A ladder of bounds on the lowest ¹Σ⁺, ³Σ⁺ and ³Π levels of LiHe₂⁵⁺ (line, R = 2 bohr)

Two electrons move in the continuum around fixed nuclei: Li, He(1) and He(2) lie on a line in that order, with spacing R, where R = 2. In atomic units Ĥ = h₁ + h₂ + 1/r₁₂, with h = −∇²/2 − 3/r_Li − 2/r_He(1) − 2/r_He(2). Energies omit the nuclear repulsion, 4/2 + 6/2 + 6/4 = 6.5. The point group is C∞v, of whose rotations about the z axis only multiples of 45° are used to sort the states. In each of the sectors ¹Σ⁺ (totally symmetric), ³Σ⁺ and ³Π (transforming like x), the levels are E₀ ≤ E₁ ≤ …, with each multiplet counted once. Enclose E₀.

Bounds are rounded outwards (lower ones and ρ down, upper ones up). Percentage gaps come from the printed numbers.

The simplest bound unites the centres. With the hydrogen-like g_A = −∇²/2 − 7/r_A, h = (3/7)g_Li + (2/7)g_He(1) + (2/7)g_He(2), so dropping the repulsion and filling each g's shells gives at least −49 for singlets (1s²) and −30.625 for triplets (1s 2s). The states of h below −1.25 are counted by the eigenvalues above 1 of its Birman–Schwinger kernel. Expanding that in 1950 Sturmians, with a bound on the rest, shows that eigenvalue number 25 is at most 0.975, so there are only 24: 10×σ + 5×π + 2×δ. Gaussian orbitals |i⟩ approximate those, and 3×σ + 2×π more allow for correlation. Bounds on their residuals prove h ≥ Σ eᵢ|i⟩⟨i| − 1.25(1 − P), where P projects on all 31. These are the main ones used below, with their radius about the centre of charge, their mean inverse distance from each kind of centre (which shows where they sit) and their e:

orbital | √⟨r²⟩ | ⟨1/r_Li⟩ | ⟨1/r_He(1)⟩ | ⟨1/r_He(2)⟩ | e
1σ | 1.77 | 2.97 | 0.52 | 0.25 | −6.016
2σ | 0.977 | 0.54 | 1.96 | 0.55 | −4.498
3σ | 2.26 | 0.30 | 0.63 | 1.92 | −3.730
1π | 1.85 | 0.66 | 0.63 | 0.34 | −2.672
4σ | 1.7 | 0.84 | 0.85 | 0.47 | −2.586
5σ | 2.6 | 0.69 | 0.47 | 0.30 | −2.262
2π | 2.2 | 0.54 | 0.55 | 0.46 | −2.220
3π | 2.8 | 0.40 | 0.48 | 0.51 | −1.720
4π | 3.3 | 0.38 | 0.37 | 0.28 | −1.503

¹Σ⁺ has 13·14/2 (σ⊗σ) + 7·8/2 (π⊗π) + 2·3/2 (δ⊗δ) = 122 configurations. ³Σ⁺ has 13·12/2 (σ⊗σ) + 7·6/2 (π⊗π) + 2·1/2 (δ⊗δ) = 100 configurations. ³Π has 13·7 (σ⊗π) + 7·2 (π⊗δ) = 105 configurations. Without repulsion a configuration has its bare energy, the sum of its e. A state with an electron outside P is only known to lie above −6.016 − 1.25 = −7.266, a ceiling on every bound from these orbitals. Bazley's projection restores part of the repulsion: by Cauchy–Schwarz, 1/r₁₂ is at least the operator that is (Q r₁₂ Q)⁻¹ on a set Q of configurations and 0 elsewhere, so that replacement lowers every level.

Alone in Q, a configuration is lifted by 1/⟨r₁₂⟩, which is less than its true ⟨1/r₁₂⟩, while the others stay at their bare energies. The lowest few are:

sector | configuration | bare | ⟨r₁₂⟩ | bare + 1/⟨r₁₂⟩ | ⟨1/r₁₂⟩
¹Σ⁺ | (1σ)² | −6.016 − 6.016 = −12.032 | 0.7437 | −10.69 | 1.85
¹Σ⁺ | 1σ 2σ | −6.016 − 4.498 = −10.514 | 2.143 | −10.05 | 0.553
¹Σ⁺ | 1σ 3σ | −6.016 − 3.730 = −9.746 | 3.760 | −9.48 | 0.301
¹Σ⁺ | (2σ)² | −4.498 − 4.498 = −8.996 | 1.153 | −8.13 | 1.22
³Σ⁺ | 1σ 2σ | −6.016 − 4.498 = −10.514 | 2.186 | −10.06 | 0.504
³Σ⁺ | 1σ 3σ | −6.016 − 3.730 = −9.746 | 3.766 | −9.48 | 0.291
³Σ⁺ | 1σ 4σ | −6.016 − 2.586 = −8.602 | 1.909 | −8.08 | 0.671
³Σ⁺ | 1σ 5σ | −6.016 − 2.262 = −8.278 | 2.131 | −7.81 | 0.578
³Π | 1σ 1π | −6.016 − 2.672 = −8.688 | 1.972 | −8.18 | 0.613
³Π | 1σ 2π | −6.016 − 2.220 = −8.236 | 2.675 | −7.86 | 0.494
³Π | 1σ 3π | −6.016 − 1.720 = −7.736 | 3.364 | −7.44 | 0.391
³Π | 1σ 4π | −6.016 − 1.503 = −7.519 | 3.349 | −7.22 | 0.362

With Q made of all configurations of the lowest orbitals (39 s in all), each sector's first two levels are bounded as follows:

orbitals | size of Q in ¹Σ⁺ | E₀ ≥ | E₁ ≥ | size of Q in ³Σ⁺ | E₀ ≥ | E₁ ≥ | size of Q in ³Π | E₀ ≥ | E₁ ≥
1 | 1 | −10.688 | −10.514 | 0 | −10.514 | −9.746 | 0 | −8.688 | −8.236
2 | 3 | −10.683 | −10.025 | 1 | −10.057 | −9.746 | 0 | −8.688 | −8.236
3 | 6 | −10.682 | −10.017 | 3 | −10.051 | −9.468 | 0 | −8.688 | −8.236
5 | 7 | −10.680 | −10.017 | 3 | −10.051 | −9.468 | 3 | −8.236 | −8.181
7 | 16 | −10.649 | −10.001 | 10 | −10.039 | −9.458 | 5 | −8.236 | −8.179
12 | 25 | −10.638 | −9.998 | 16 | −10.038 | −9.457 | 14 | −8.182 | −7.792
18 | 47 | −10.628 | −9.995 | 34 | −10.037 | −9.456 | 36 | −8.175 | −7.783
24 | 73 | −10.625 | −9.994 | 56 | −10.036 | −9.455 | 60 | −8.173 | −7.777
27 | 90 | −10.605 | −9.989 | 71 | −10.034 | −9.455 | 78 | −8.172 | −7.773
31 | 122 | −10.524 | −9.976 | 100 | −10.031 | −9.454 | 105 | −8.165 | −7.762

For a normalized ψ of K symmetrized correlated Gaussians, λ = ⟨Ĥ⟩ is an upper bound and r = (Ĥ − λ)ψ is the residual. If λ < ρ ≤ E₁, then (Ĥ − E₀)(Ĥ − ρ) ≥ 0, which gives Temple's E₀ ≥ λ − ‖r‖²/(ρ − λ). Even with half its kinetic energy, h is certified to stay above −12.9. So with T the electrons' kinetic energy and any s > 0, Ĥ + c ≥ (T + s)/2 for c = 25.8 + s/2. Dividing the product by Ĥ + c discounts the residual's short wavelengths, and gives the weighted bound E₀ ≥ λ − μ(ρ + c)/(ρ − λ) for a certified μ ≥ 2⟨r|(T + s)⁻¹|r⟩. Both norms are rounded up far enough to cover the rounding of λ.

¹Σ⁺ has ρ = −9.976, s = 5 and c = 28.3:

K | λ | ‖r‖² | μ | Temple's bound | weighted bound | seconds
4 | −10.274 | 23.3 | 0.122 | −88.5 | −17.776 | 0.2
8 | −10.343 | 17.4 | 0.0804 | −57.8 | −14.358 | 0.5
16 | −10.375 | 11.2 | 0.0173 | −38.5 | −11.170 | 0.9
32 | −10.384 | 5.48 | 0.00391 | −23.9 | −10.560 | 1.9
64 | −10.3859 | 2.15 | 0.000399 | −15.64 | −10.4038 | 5.5
128 | −10.38610 | 0.909 | 3.21×10⁻⁵ | −12.61 | −10.38754 | 14
256 | −10.386112 | 0.338 | 3.14×10⁻⁶ | −11.211 | −10.386253 | 45

In the last row ρ − λ = 0.410112, so the weighted bound subtracts 3.14×10⁻⁶·18.324/0.410112 ≤ 0.000141.

³Σ⁺ has ρ = −9.454, s = 5 and c = 28.3:

K | λ | ‖r‖² | μ | Temple's bound | weighted bound | seconds
4 | −9.875 | 21.2 | 0.194 | −60.3 | −18.560 | 0.1
8 | −9.971 | 15.4 | 0.0743 | −39.8 | −12.680 | 0.3
16 | −10.009 | 10.6 | 0.0252 | −29.2 | −10.865 | 0.6
32 | −10.0212 | 4.77 | 0.00426 | −18.44 | −10.1628 | 1.6
64 | −10.0230 | 1.81 | 0.000513 | −13.21 | −10.0400 | 3.9
128 | −10.02320 | 0.771 | 4.02×10⁻⁵ | −11.38 | −10.02454 | 12
256 | −10.023221 | 0.330 | 4.43×10⁻⁶ | −10.603 | −10.023368 | 44

In the last row ρ − λ = 0.569221, so the weighted bound subtracts 4.43×10⁻⁶·18.846/0.569221 ≤ 0.000147.

³Π has ρ = −7.762, s = 10 and c = 30.8 (its Gaussians also reach ³Φ, which Bazley's bound puts above −7.266):

K | λ | ‖r‖² | μ | Temple's bound | weighted bound | seconds
4 | −8.055 | 16.5 | 0.0864 | −64.4 | −14.849 | 0.3
8 | −8.122 | 12.4 | 0.0469 | −42.6 | −11.124 | 0.7
16 | −8.148 | 7.09 | 0.0130 | −26.6 | −8.924 | 1.5
32 | −8.1551 | 3.24 | 0.00248 | −16.40 | −8.3005 | 3.2
64 | −8.1563 | 1.65 | 0.000421 | −12.35 | −8.1809 | 8.1
128 | −8.15650 | 0.677 | 7.36×10⁻⁵ | −9.88 | −8.16080 | 22
256 | −8.15652 | 0.571 | 2.65×10⁻⁵ | −9.61 | −8.15807 | 79

In the last row ρ − λ = 0.39452, so the weighted bound subtracts 2.65×10⁻⁵·23.038/0.39452 ≤ 0.00155.

Here are the lower bounds together. In brackets is each one's gap to the best upper bound, relative to the ionization energy (the ion's ground energy, from a separate trial function, less this level's upper bound: −6.015 + 10.386 = 4.371 for ¹Σ⁺, −6.015 + 10.023 = 4.008 for ³Σ⁺, −6.015 + 8.156 = 2.141 for ³Π).

method | ¹Σ⁺ | ³Σ⁺ | ³Π
united centres | −49 (883%) | −30.625 (514%) | −30.625 (1049%)
bare | −12.032 (38%) | −10.514 (12%) | −8.688 (25%)
Bazley, one configuration | −10.688 (6.9%) | −10.057 (0.84%) | −8.236 (3.7%)
Bazley, 31 orbitals | −10.524 (3.2%) | −10.031 (0.19%) | −8.165 (0.40%)
Temple | −11.211 (19%) | −10.603 (14%) | −9.61 (68%)
weighted | −10.386253 (0.0032%) | −10.023368 (0.0037%) | −8.15807 (0.072%)
E₀ ∈ | [−10.386253, −10.386112] | [−10.023368, −10.023221] | [−8.15807, −8.15652]

³Σ⁺ − ¹Σ⁺ is in [0.362744, 0.363032], and the first row whose bound on ³Σ⁺ proves that order is "Bazley, one configuration". ³Π − ¹Σ⁺ is in [2.228042, 2.229733], and the first row whose bound on ³Π proves that order is "bare". Adding 6.5 for the centres puts ¹Σ⁺ above −3.887, at least 3.335 above separated ground-state Li⁺ + He²⁺ + He²⁺ (at most −(3 − 5/16)² ≤ −7.222, by a screened 1s² trial function). Adding 6.5 for the centres puts ³Σ⁺ above −3.524, at least 2.976 above separated ground-state Li²⁺ + He⁺ + He²⁺ (−9/2 − 2 = −6.5). The lowest triplet is ³Σ⁺, as the same methods give ³Π ≥ −8.15807, ³Δ ≥ −7.390 and at least −7.266 in every other sector. The last trial functions have these means, which are not bounds (Σ runs over the electrons, and equivalent centres are averaged):

state | kinetic energy | r₁₂ | 1/r₁₂ | Σ1/r_Li | Σ1/r_He(1) | Σ1/r_He(2)
¹Σ⁺ | 6.809 | 1.11 | 1.341 | 4.935 | 1.309 | 0.556
³Σ⁺ | 6.491 | 2.36 | 0.470 | 3.474 | 2.377 | 0.904
³Π | 5.432 | 2.57 | 0.455 | 3.435 | 1.184 | 0.685